Lower bounds from smaller clusters, for K⁺ K⁺ π⁻ μ⁻

Four point charges move in continuous three-dimensional space, with H = Σ pᵢ²/2mᵢ + Σᵢ<ⱼ qᵢqⱼ/rᵢⱼ and ħ = 1. Particles 1 to 4 are K⁺, K⁺, π⁻, μ⁻, with charges +1, +1, −1, −1 and masses 4.672, 4.672, 1.321, 1 in muon masses, so that energies are in muonic hartree. Only Coulomb forces act, and nothing decays. E is the bottom of the spectrum, at zero total momentum, with identical particles symmetric in space. Labels such as 13 name groups of particles. Bound E by splitting H.

Bounds are rounded outwards (lower ones down, upper ones up), with each ν in the sums over pairs rounded down. Gaps, and percentages of them, come from the printed numbers.

If H is split into pieces, E is at least the sum of their ground energies. An attraction −g/r with kinetic energy νk²/2, where the momentum k is conjugate to the separation, has the ground energy −g²/(2ν). An isolated pair has ν = 1/mᵢ + 1/mⱼ:
attracting pairs | g | ν | energy alone
13, 23 | 1 | 1/4.672 + 1/1.321 | −0.5149
14, 24 | 1 | 1/4.672 + 1 | −0.4118

Drop the repulsions (12, 34) and divide each particle's kinetic energy equally among its attractions. Rounded down, the pairs get ν₁₃ = ν₂₃ = 0.4855; ν₁₄ = ν₂₄ = 0.6070, so E ≥ −½[2 × 1/0.4855 + 2 × 1/0.6070] ≥ −3.7072. Better, particle 1 gives 0.78 to 13 and 0.22 to 14; 2 gives 0.78 to 23 and 0.22 to 24; 3 gives 0.5 to 13 and 0.5 to 23; 4 gives 0.5 to 14 and 0.5 to 24. Then ν₁₃ = ν₂₃ = 0.5454; ν₁₄ = ν₂₄ = 0.5470, and E ≥ −½[2 × 1/0.5454 + 2 × 1/0.5470] ≥ −3.6617.

At zero total momentum p₁ can be eliminated, and any combination Σcₙpₙ with cⱼ − cᵢ = 1 (and c₁ = 0) is conjugate to the separation of i and j. A semidefinite program picks
k₁₃ = 0.427p₂ + p₃ + 0.264p₄, ν₁₃ = 0.696
k₁₄ = 0.331p₂ + 0.205p₃ + p₄, ν₁₄ = 0.791
k₂₃ = −0.427p₂ + 0.573p₃ − 0.163p₄, ν₂₃ = 0.696
k₂₄ = −0.331p₂ − 0.126p₃ + 0.669p₄, ν₂₄ = 0.791
To three decimals, Σνk² is 0.427p₂² + 0.97p₃² + 1.212p₄² + 0.427p₂·p₃ + 0.427p₂·p₄ + 0.428p₃·p₄, and twice the kinetic energy is 0.428p₂² + 0.971p₃² + 1.214p₄² + 0.428p₂·p₃ + 0.428p₂·p₄ + 0.428p₃·p₄. Unrounded, the latter minus the former is positive semidefinite. So E ≥ −½[2 × 1/0.696 + 2 × 1/0.791] ≥ −2.7011.

A triple can also keep part of a repulsion. Each takes a positive part of the kinetic form, which fixes its three ν (rounded here, with their shares of the isolated values; the rest of each is spent in triples that lack that pair). Its energy is at least inf (hφ)/φ for its Hamiltonian h and any φ > 0 (Barta). Here log φ is a polynomial of 255 terms in compactified distances, and Bernstein expansions verify the infimum. With optimized shares:
134 (and likewise 234): potential −0.43/r₁₃ − 0.46/r₁₄ + 0.5/r₃₄, with ν₁₃ = 0.3603 (37%), ν₁₄ = 0.4112 (34%), ν₃₄ = 0.1209 (6.9%). Its pair 14 alone would have −0.2573, and the triple is above −0.25994.
123: potential −0.57/r₁₃ − 0.57/r₂₃ + 0.57/r₁₂, with ν₁₃ = 0.5626 (58%), ν₂₃ = 0.5626 (58%), ν₁₂ = 0.0214 (5.0%). Its pair 13 alone would have −0.2887, and the triple is above −0.33293.
124: potential −0.54/r₁₄ − 0.54/r₂₄ + 0.43/r₁₂, with ν₁₄ = 0.7200 (59%), ν₂₄ = 0.7200 (59%), ν₁₂ = 0.0175 (4.1%). Its pair 14 alone would have −0.2025, and the triple is above −0.27841.
So E ≥ −2 × 0.25994 − 0.33293 − 0.27841 ≥ −1.1313.

Alternatively, keep all six forces. At each distance R of its nuclei, a hydrogen molecule's electrons lie above the clamped curve W(R), which includes 1/R and is bounded below separately. Let −ε(s) be the resulting lower bound on the nuclear motion sk²/2 + W, so that ε(0) = 1.1746. Let 3 and 4 play the molecule's electrons, with an inverse mass of at least a = 0.757, and keep only the relative motion of 1 and 2, whose inverse masses, rounded down, add up to ν = 0.428. Scaling gives s = ν/a ≥ 0.56, and E ≥ −ε/a = −1.0148/0.757 ≥ −1.3406. Better, give a share θ of the whole potential to this molecule, with a = 0.757, and the rest to a second, of opposite charges, in which 1 and 2 play the electrons, with inverse mass b = 0.1988. What is left lets the nuclei vibrate with s = (0.428 − 2b)/a ≥ 0.04 and (1.757 − 2a)/b ≥ 1.2. So E ≥ −1.1181θ²/a − 1.0118(1 − θ)²/b, whose maximum, near θ = 0.775, is at least −1.1448. The value ε = 1.0118 isn't set by the well, but is all that is proved about W beyond R = 170.

From above, 200 correlated Gaussians give E ≤ −0.9745, in ball arithmetic. Relative to that energy:
pieces | E ≥ | gap | seconds
pairs, equal shares | −3.7072 | 280% | –
pairs, tuned shares | −3.6617 | 276% | –
pairs, mixed momenta | −2.7011 | 177% | 0.02
triples | −1.1313 | 16% | 72
one hydrogen molecule | −1.3406 | 38% | –
two hydrogen molecules | −1.1448 | 17% | –
Thus −1.1313 ≤ E ≤ −0.9745, from the row for triples. Triples close 91% of the gap that pairs leave.

The rest is uncertified. The triples' own trial energies add up to −1.1244, so up to about 4.4% of their gap comes from bounding them, and the rest from the splitting. With the repulsions dropped, the best triples would give about −2.59. In the Gaussian state the repulsion is 0.471 (12) and 0.432 (34), or 52% of the pairs' gap of 1.7266. Each triple's mean in that state exceeds its bound. The last column is the loss, relative to |E|, of the best splitting without that triple and its copies.
triple | mean | excess, over all copies | loss without it
134 (×2) | −0.20896 | 0.10196 | 48%
123 | −0.30782 | 0.02511 | 35%
124 | −0.24878 | 0.02963 | 23%

The relaxations' optimal ⟨1/r⟩, beside the Gaussian state's:
pairs | coupling | pairs' optimum | triples' optimum | Gaussians
12 | +1 | dropped | 0.45 | 0.471
13, 23 | −1 | 1.44 | 0.80 | 0.774
14, 24 | −1 | 1.26 | 0.70 | 0.652
34 | +1 | dropped | 0.30 | 0.432